Weighted cluster bounds for the t–J model on a two-dimensional net with triangles, 8-rings and five sites per cell at n = 1/2

Spin-½ electrons move on an infinite two-dimensional lattice with sites A, B, C, D and E in each cell, and the operators c are projected so that no site is doubly occupied. Each cell's bonds, with the far end's cell offset in brackets, are of four types:
  α: A–B, A–B(0,1)
  β: B–C, E–B(1,1)
  γ: B–D, D–B(1,1)
  δ: C–D, D–E
Coordination numbers are 2 for A, C and E, 6 for B, and 4 for D.

  H = Σ_bonds [−t T_ij + J(S_i·S_j − (1/4) n_i n_j)],

with T_ij = Σ_σ (c†_iσ c_jσ + h.c.), n_i = n_i↑ + n_i↓ and S_i the spin at i. Here t = 1 and J = 0.2. There are n = 1/2 electrons per site, or 5/2 per cell, and e is the ground-state energy per site. How well do clusters of 2 to 10 sites bound e from below?

Bounds are rounded outwards (lower ones down, upper ones up). Unless stated otherwise, gaps and percentages come from the printed numbers.

Single bonds. First write H as a sum of two-site operators h.
  α, 2 per cell (1 = A, 2 = B): h = −T_12 + 0.2 S_1·S_2 − 0.05 n_1 n_2. With N = 0 to 2 electrons the lowest levels are 0, −1 and −0.2.
  β, 2 per cell (1 = B, 2 = C): the same h as α.
  γ, 2 per cell (1 = B, 2 = D): the same h as α.
  δ, 2 per cell (1 = C, 2 = D): the same h as α.
The minima add, so e ≥ [2 × (−1) + 2 × (−1) + 2 × (−1) + 2 × (−1)]/5 = −1.6000.

Upper bounds come from trial states. Uncorrelated sites, filled at random, have energy −0.02. A Fermi sea with one fixed spin direction on each site (a net spin of 0.25 per site) gives e ≤ −0.7150. Separate strips holding 15/16 of the bonds, in matrix-product states of bond dimension 120, give e ≤ −0.7968. A gap is the distance from a lower bound to −0.7968, relative to the energy −0.02 + 0.7968 = 0.7768 gained over the uncorrelated sites.

Anderson's clusters. Averaging a ground state over the lattice's symmetries keeps its energy and gives equivalent terms equal means. The equivalent sites are C ~ E. So if a cluster operator h has the same total coefficient, for each type of term, as one cell of H − μ Σ n_i, then 5e − 2.5μ = ⟨h⟩, which is at least the lowest level λ of h over all sectors of particle number and Sᶻ. Each bound has its own best μ, and a cluster's means refer to a mixture of the lowest states of h with the right density. Several clusters (I, II, …) may share h, and then their λ add. In equal sharing, each of them counts once for every symmetric copy that it has per cell. The table gives the lower bound on e when each total is shared equally, and when the shares are optimized. Sites are named by position, so B10 is site B of cell (1,0).
row | sites | shape | bonds | largest sector | equal weights | optimized | gap | seconds
(a) | B00 C00 D00; A00 B00 C00 | triangle; path | 1β 1γ 1δ; 1α 1β | 6 | −1.1828 | −1.1479 | 45% | 0.1
(b) | B00 C00 D00; A00 B00 B01 | triangle; path | 1β 1γ 1δ; 2α | 6 | −1.1359 | −1.1351 | 44% | <0.1
(c) | A00 B00 C00 D00 | triangle, one dangling site | 1α 1β 1γ 1δ | 12 | −1.1430 | −1.1430 | 45% | <0.1
(d) | D00 E00 A10 B11 C11 | triangle, two dangling sites | 1α 2β 1γ 1δ | 30 | −1.0663 | −1.0548 | 33% | <0.1
(e) | A00 B00 C00 D00 B01 | triangle, two dangling sites | 2α 1β 1γ 1δ | 30 | −1.0972 | −1.0821 | 37% | <0.1
(f) | D00 E00 A10 B11 C11 D11 | two triangles, one dangling site | 1α 2β 2γ 2δ | 90 | −1.0239 | −1.0239 | 29% | <0.1
(g) | A00 B00 C00 D00 E00 B11 | two triangles, one dangling site | 1α 2β 2γ 2δ | 90 | −1.0653 | −1.0178 | 28% | 0.1
(h) | D00 E00 A10 A11 B11 C11 D11 | two triangles, two dangling sites | 2α 2β 2γ 2δ | 210 | −0.9377 | −0.9377 | 18% | <0.1
(i) | B00 C00 D00 E00 A10 B11 C11 D11 | three triangles, one dangling site | 1α 3β 3γ 3δ | 560 | −1.0337 | −0.9453 | 19% | 1
(j) | D00 E00 A10 B10 A11 B11 C11 D11 | two triangles, three dangling sites | 3α 2β 2γ 2δ | 560 | −0.9799 | −0.9369 | 18% | 0.7
(k) | B00 C00 D00 E00 A10 A11 B11 C11 D11 | three triangles, two dangling sites | 2α 3β 3γ 3δ | 1680 | −0.9426 | −0.8736 | 9.9% | 3
(l) | B00 C00 D00 E00 A10 B11 C11 D11 E11 B22 | four triangles, one dangling site | 1α 4β 4γ 4δ | 4200 | −1.0314 | −0.9368 | 18% | 8
(m) | B00 C00 D00 E00 A10 B10 A11 B11 C11 D11 | three triangles, three dangling sites | 3α 3β 3γ 3δ | 4200 | −0.9799 | −0.8685 | 9.2% | 32
With equal weights (c), (i), (j), (k), (l) and (m) each lose to some smaller cluster. Optimized, (j) with 8 sites beats every equal-weight row. At equal size, optimized (j) beats (i) and (m) beats (l) despite having fewer bonds.

Number the sites as listed, from 1. Row (a) has bonds β 12, γ 13, δ 23 in I and α 12, β 23 in II. Its optimized weights, at μ = −0.27, round to
  h on I = 0.35 T_12 − 2 T_13 − 2 T_23 + 0.55 S_1·S_2 + 0.4 S_1·S_3 + 0.4 S_2·S_3 + 3.1 n_1 n_2 − 0.1 n_1 n_3 − 0.1 n_2 n_3 − 1.17 n_1 − 1.06 n_2 + 0.27 n_3.
  h on II = −2 T_12 − 2.35 T_23 + 0.4 S_1·S_2 − 0.15 S_2·S_3 − 0.1 n_1 n_2 − 3.2 n_2 n_3 + 0.27 n_1 + 1.44 n_2 + 1.6 n_3.
With 0, 1, 2, … electrons the lowest levels are about 0.00, −3.124, −3.130, 0.53 on I; 0.00, −1.936, −1.941, −0.30 on II. The proved minima give e ≥ [−3.1298 − 1.9411 − 0.27 × 2.5]/5 ≥ −1.1492. A separate certificate, not shown, has less rounded coefficients, and its own minima over all particle numbers give −1.1479.

Row (b) has bonds β 12, γ 13, δ 23 in I and α 12 13 in II. Its optimized weights, at μ = −0.35, round to
  h on I = −2 T_12 − 2 T_13 − 2 T_23 + 0.4 S_1·S_2 + 0.4 S_1·S_3 + 0.4 S_2·S_3 − 0.1 n_1 n_2 − 0.1 n_1 n_3 − 0.1 n_2 n_3 + 0.16 n_1 + 0.7 n_2 + 0.35 n_3.
  h on II = −2(T_12 + T_13)/2 + 0.4(S_1·S_2 + S_1·S_3)/2 − 0.1(n_1 n_2 + n_1 n_3)/2 + 0.35 n_1 + 0.19(n_2 + n_3)/2.
The levels are about 0.00, −3.605, −3.602, 0.61 on I; 0.00, −1.197, −1.197, 0.24 on II. The proved minima give e ≥ [−3.6049 − 1.1975 − 0.35 × 2.5]/5 ≥ −1.1355. A separate certificate with less rounded coefficients gives −1.1351.

Row (d) has bonds α 34, β 24 45, γ 14, δ 12. In its certificate, at μ = 0.16, h is the sum over rows of the coefficient times the average of the operators.
operators | equal share | mean at equal shares (uncertified) | optimized coefficient, rounded
T_ij on β bonds, total −2:
  T_24 | 1/2 | 0.50 | −0.85
  T_45 | 1/2 | 0.37 | −1.15
S_i·S_j on β bonds, total 0.4:
  S_2·S_4 | 1/2 | −0.16 | −0.26
  S_4·S_5 | 1/2 | −0.02 | 0.66
n_i n_j on β bonds, total −0.1:
  n_2 n_4 | 1/2 | 0.23 | 0.36
  n_4 n_5 | 1/2 | 0.25 | −0.46
n_i on C and E, total −0.32:
  n_2 | 1/2 | 0.49 | −0.55
  n_5 | 1/2 | 0.54 | 0.23
The terms that leave no choice add −2 T_34 − 2 T_14 − 2 T_12 + 0.4 S_3·S_4 − 0.1 n_3 n_4 + 0.4 S_1·S_4 − 0.1 n_1 n_4 + 0.4 S_1·S_2 − 0.1 n_1 n_2 − 0.16 n_3 − 0.16 n_4 − 0.16 n_1.
The levels are about 0.00, −4.01, −5.671, −5.676, −4.87, −2.13. The proved minimum gives e ≥ [−5.6763 + 0.16 × 2.5]/5 ≥ −1.0553. A separate certificate with less rounded coefficients gives −1.0548. Equal weights let ⟨S_4·S_5⟩ exceed ⟨S_2·S_4⟩ by 0.14, and the optimum brings both to about −0.11.

Reweighting (d) gains 0.0115, or 4.3% of its gap at equal weights. By the unrounded bounds of separate runs, reweighting only S_i·S_j gives 81% of that gain, only T_ij gives 29%, only n_i gives 10% and only n_i n_j gives 6%. Reweighting all but S_i·S_j gives 64%, all but T_ij gives 95%, all but n_i gives 92% and all but n_i n_j gives 97%.

The gap 0.2580 of (d) splits among the terms of H by the difference of their uncertified means:
term | coefficient per site | mean in the bound | in the best trial state | part of the gap
T_ij on α bonds | −0.4 | 0.768 | 0.386 | 0.153
T_ij on β bonds | −0.4 | 0.429 | 0.520 | −0.036
T_ij on γ bonds | −0.4 | 0.511 | 0.381 | 0.052
T_ij on δ bonds | −0.4 | 0.825 | 0.615 | 0.084
S_i·S_j on γ bonds | 0.08 | −0.118 | −0.050 | 0.005
Seven smaller terms, not listed, make up −0.0003.

Result: −0.8685 ≤ e ≤ −0.7968, a gap of 9.2%. The lower bound comes from row (m), by a separate certificate that is not shown. The best mean-field energy found, −0.7150, is too high by 0.0818 to 0.1535.